The monomer–dimer gas on a three-dimensional net with coordination 3 and 5

The infinite net has sites A, B, C and D in each cell (r₁,r₂,r₃). The bonds are A–B, A–C, A–C(0,0,−1), A–D, A–D(0,0,−1), B–C(0,1,0), B–D(−1,0,0) and their translates, where a bare letter means cell 0. Dimers cover bonds, no two sharing a site, with activity z = 1/2. Bound the pressure p = lim (ln Z)/N per site.

Bounds are rounded outwards (lower ones down, upper ones up). Gaps and percentages come from the printed numbers.

By Heilmann–Lieb the matching polynomial's roots are real, with squares x ≤ 4(5 − 1) = 16. So p is the mean of g(x) = ½ ln(1 + (1/2)x), whose derivatives alternate in sign. By Godsil, ⟨xᵏ⟩ counts closed walks of length 2k on the tree of self-avoiding paths.

From A, the paths of 1, 2, … steps number 5, 10, 28, 68, 168, and the closed walks of 2, 4, … steps 5, 5² + 5×2 = 35, 5³ + 2×5×10 + 5×2² + 28 = 273, then 2263 and 19517.
From B, the paths of 1, 2, … steps number 3, 8, 24, 56, 136, and the closed walks of 2, 4, … steps 3, 3² + 4 + 2×2 = 17, 3³ + 2×3×8 + 4² + 2×2² + 24 = 123, then 993 and 8491.
From C or D, the paths of 1, 2, … steps number 3, 10, 22, 58, 148, and the closed walks of 2, 4, … steps 3, 3² + 2×4 + 2 = 19, 3³ + 2×3×10 + 2×4² + 2² + 22 = 145, then 1197 and 10323.
With one ring of 4 bonds per cell, the mean first departs from that on the tree of all non-reversing paths at k = 4: 2829/2 − 8×1/4 = 2825/2.

For k = 0, 1, …, the moments mₖ = ⟨xᵏ⟩ begin 1, 7/2, 45/2, 343/2, 2825/2, 24327/2, 215733/2, 1953847/2. The means of (16 − x)xᵏ begin 25/2, 67/2, 377/2, 2663/2, 20873/2, 173499/2.

A Gauss, Radau or Lobatto rule replaces the spectrum by a few weighted nodes with the same moments up to order K, fixing none, one or both ends of x's range as nodes. The others are the roots of a polynomial that is orthogonal under the weight which vanishes at those ends. The rule integrates a Hermite interpolant of g, whose remainder has one sign, so rules with a node at 0 give lower bounds and the others upper bounds.
K = 1: Lobatto gives (25/32) g(0) + (7/32) g(16), so p ≥ 0.240.
   Gauss gives g(7/2), so p ≤ 0.506.
K = 2: Radau gives (41/90) g(0) + (49/90) g(45/7), so p ≥ 0.391.
   Radau gives (625/666) g(67/25) + (41/666) g(16) ≈ 0.399 + 0.068, so p ≤ 0.467.
K = 3: Lobatto gives (617/1508) g(0) + 0.5739 g(377/67) + (47/2780) g(16) ≈ 0 + 0.3841 + 0.0186, so p ≥ 0.402.
   Gauss, from the roots of 41x² − 371x + 376, gives 0.6524 g(1.163) + 0.3476 g(7.886) ≈ 0.150 + 0.278, so p ≤ 0.428.
K = 4: Radau, from the roots of 94x² − 1085x + 2369, gives 0.2898 g(0) + 0.4603 g(2.924) + 0.24994 g(8.6183) ≈ 0 + 0.20736 + 0.20863, so p ≥ 0.4159.
   Radau, from the roots of 1234x² − 10329x + 9073, gives 0.6133 g(0.9972) + 0.382424 g(7.37314) + 0.004298 g(16) ≈ 0.12405 + 0.29537 + 0.00472, so p ≤ 0.4242.
K = 5: Lobatto, from the roots of 9073x² − 98635x + 194388, gives 0.2687 g(0) + 0.4505 g(2.586) + 0.27964 g(8.2854) + 0.0011376 g(16) ≈ 0 + 0.1869 + 0.2290 + 0.0012, so p ≥ 0.4171.
   Gauss, from the roots of 1373x³ − 19575x² + 68328x − 34180, gives 0.4822 g(0.5986) + 0.3312 g(4.582) + 0.1866 g(9.076) ≈ 0.0631 + 0.1973 + 0.1597, so p ≤ 0.4201.
K = 6: Radau, from the roots of 8545x³ − 144133x² + 682715x − 774883, gives 0.2102 g(0) + 0.38658 g(1.6588) + 0.2599 g(5.827) + 0.1433 g(9.381) ≈ 0 + 0.1167 + 0.1773 + 0.1246, so p ≥ 0.4186.
   Radau, from the roots of 417919x³ − 5665487x² + 18346881x − 8250829, gives 0.45722 g(0.53444) + 0.331453 g(4.176) + 0.211025 g(8.846) + 0.000297963 g(16) ≈ 0.05414 + 0.18686 + 0.17838 + 0.00033, so p ≤ 0.4198.

Gaps are relative to the last row's midpoint, p ≈ 0.419, and some odd K are skipped.
K | p ≥ | p ≤ | gap/p
6 | 0.4186 | 0.4198 | 0.29%
7 | 0.41876 | 0.41918 | 0.10%
8 | 0.41895 | 0.41912 | 0.041%
10 | 0.419004 | 0.419028 | 0.0057%
12 | 0.4190122 | 0.4190158 | 0.00086%
14 | 0.41901333 | 0.41901391 | 0.00014%
15 | 0.41901340 | 0.41901363 | 5.5×10⁻⁵%
These rules and 15 exact moments took 0.6 s. The Mayer series begins 7/8 − 45/32 + 343/96 − 2825/256 ≈ −7.993, with growing terms. At K = 8, knowing only x ≤ 32 gives p ≤ 0.41915, and having no ceiling p ≤ 0.41918, which multiply the gap by 1.2 and 1.4.

The covered share of the sites is ρ = ⟨zx/(1 + zx)⟩. Its derivatives in x alternate too, and the rules without the top node are Padé approximants. These are the first few.
ρ ≤ 7z/(2 + 7z) ≤ 0.6364
ρ ≥ 49z/(14 + 90z) ≥ 0.4152
ρ ≤ (287z + 752z²)/(82 + 742z + 752z²) ≤ 0.5172
ρ ≥ (658z + 3365z²)/(188 + 2170z + 4738z²) ≥ 0.4761
ρ ≤ (9611z + 75240z² + 68360z³)/(2746 + 39150z + 136656z² + 68360z³) ≤ 0.4946
K = 15 gives 0.4890863 ≤ ρ ≤ 0.4890892. The Bethe approximation, which ignores rings, gives p ≈ 0.41891, and that lies 0.025% of p below the lower bound.